The least nuclear charge that holds ten bosons, three of charge −3, four of charge −4 and three of charge −6

In the continuum, bosons of unit mass, three of charge −3, four of charge −4 and three of charge −6, surround a fixed charge Z: H = Σ (pᵢ²/2 − Zqᵢ/rᵢ) + Σ qᵢqⱼ/rᵢⱼ, with qᵢ their charges' magnitudes. Bound Z*, the infimum of the Z at which the bottom E of its spectrum is an eigenvalue.

Bounds are rounded outwards (lower ones down, upper ones up). Gaps come from the printed bounds.

1. Lieb's argument. Let ψ be a normalizable ground state, and take the inner product of (H − E)ψ = 0 with rᵢψ, the weight being cut off far away if need be. The Hamiltonian without particle i is at least E, and the kinetic term is positive, as rp² + p²r > 0 by Hardy's inequality. So Σⱼ qᵢqⱼ⟨rᵢ/rᵢⱼ⟩ < Zqᵢ. Summed over any group, with rᵢ + rⱼ ≥ rᵢⱼ, this gives (Σq)² − Σq² < 2ZΣq. Taking in more and more of the particles:
Charge −6: Z > (18² − 3·36)/36 = 6
Charges −4 and −6: Z > (34² − (4·16 + 3·36))/68 = 246/17 ≥ 14.47
All particles: Z > (43² − (3·9 + 4·16 + 3·36))/86 = 825/43 ≥ 19.18

2. Adding the last particle. Multiply a lowest state of the others by e^(−ζr), whose normalized density has a potential nowhere above ζ. Symmetry needn't be imposed, as the lowest energy is always bosonic. The energy changes by at most ζ²/2 − 3(Z − 40)ζ for a charge −3, ζ²/2 − 4(Z − 39)ζ for a charge −4 and ζ²/2 − 6(Z − 37)ζ for a charge −6. For Z > 40 each can be negative, so E lies below every threshold, and is an eigenvalue by the HVZ theorem.

Result: 19.18 ≤ Z* ≤ 40. Relative to the charge that makes it neutral, 43, the gaps are 79.1% (charge −6), 59.4% (charges −4 and −6) and 48.4% (all particles).

At Z = 44, the best ζ in step 2 shows that removal costs I ≥ 12²/2 for a charge −3, 20²/2 for a charge −4 and 42²/2 for a charge −6. The Hamiltonian without particle i is then at least E + Iᵢ, and step 1 sharpens to Σ Iᵢ⟨rᵢ⟩ < ZΣq − Σ qᵢqⱼ, over pairs. That gives 216⟨r⟩₃ + 800⟨r⟩₄ + 2646⟨r⟩₆ < 44·43 − 825 = 1067, where the subscript is q. So the mean radii are below 4.94, 1.34 and 0.404.

Second case. Bosons of unit mass, four of charge −3, four of charge −4 and one of charge −6, surround a fixed charge Z: H = Σ (pᵢ²/2 − Zqᵢ/rᵢ) + Σ qᵢqⱼ/rᵢⱼ, with qᵢ their charges' magnitudes.

1. Lieb's argument.
Charges −4 and −6: Z > (22² − (4·16 + 36))/44 = 96/11 ≥ 8.72
All particles: Z > (34² − (4·9 + 4·16 + 36))/68 = 15

2. Adding the last particle. The energy changes by at most ζ²/2 − 3(Z − 31)ζ for a charge −3, ζ²/2 − 4(Z − 30)ζ for a charge −4 and ζ²/2 − 6(Z − 28)ζ for a charge −6. For Z > 31 each can be negative, so E lies below every threshold, and is an eigenvalue by the HVZ theorem.

Result: 15 ≤ Z* ≤ 31. Relative to the charge that makes it neutral, 34, the gaps are 65.5% (charges −4 and −6) and 47.1% (all particles).

At Z = 35, the best ζ in step 2 shows that removal costs I ≥ 12²/2 for a charge −3, 20²/2 for a charge −4 and 42²/2 for a charge −6. That gives 288⟨r⟩₃ + 800⟨r⟩₄ + 882⟨r⟩₆ < 35·34 − 510 = 680, where the subscript is q. So the mean radii are below 2.37, 0.85 and 0.771.

Third case. Bosons of unit mass, six of charge −3, six of charge −4 and four of charge −6, surround a fixed charge Z: H = Σ (pᵢ²/2 − Zqᵢ/rᵢ) + Σ qᵢqⱼ/rᵢⱼ, with qᵢ their charges' magnitudes.

1. Lieb's argument.
Charge −6: Z > (24² − 4·36)/48 = 9
Charges −4 and −6: Z > (48² − (6·16 + 4·36))/96 = 21.5
All particles: Z > (66² − (6·9 + 6·16 + 4·36))/132 = 677/22 ≥ 30.77

2. Adding the last particle. The energy changes by at most ζ²/2 − 3(Z − 63)ζ for a charge −3, ζ²/2 − 4(Z − 62)ζ for a charge −4 and ζ²/2 − 6(Z − 60)ζ for a charge −6. For Z > 63 each can be negative, so E lies below every threshold, and is an eigenvalue by the HVZ theorem.

Result: 30.77 ≤ Z* ≤ 63. Relative to the charge that makes it neutral, 66, the gaps are 81.8% (charge −6), 62.9% (charges −4 and −6) and 48.8% (all particles).

At Z = 67, the best ζ in step 2 shows that removal costs I ≥ 12²/2 for a charge −3, 20²/2 for a charge −4 and 42²/2 for a charge −6. That gives 432⟨r⟩₃ + 1200⟨r⟩₄ + 3528⟨r⟩₆ < 67·66 − 2031 = 2391, where the subscript is q. So the mean radii are below 5.54, 2.00 and 0.678.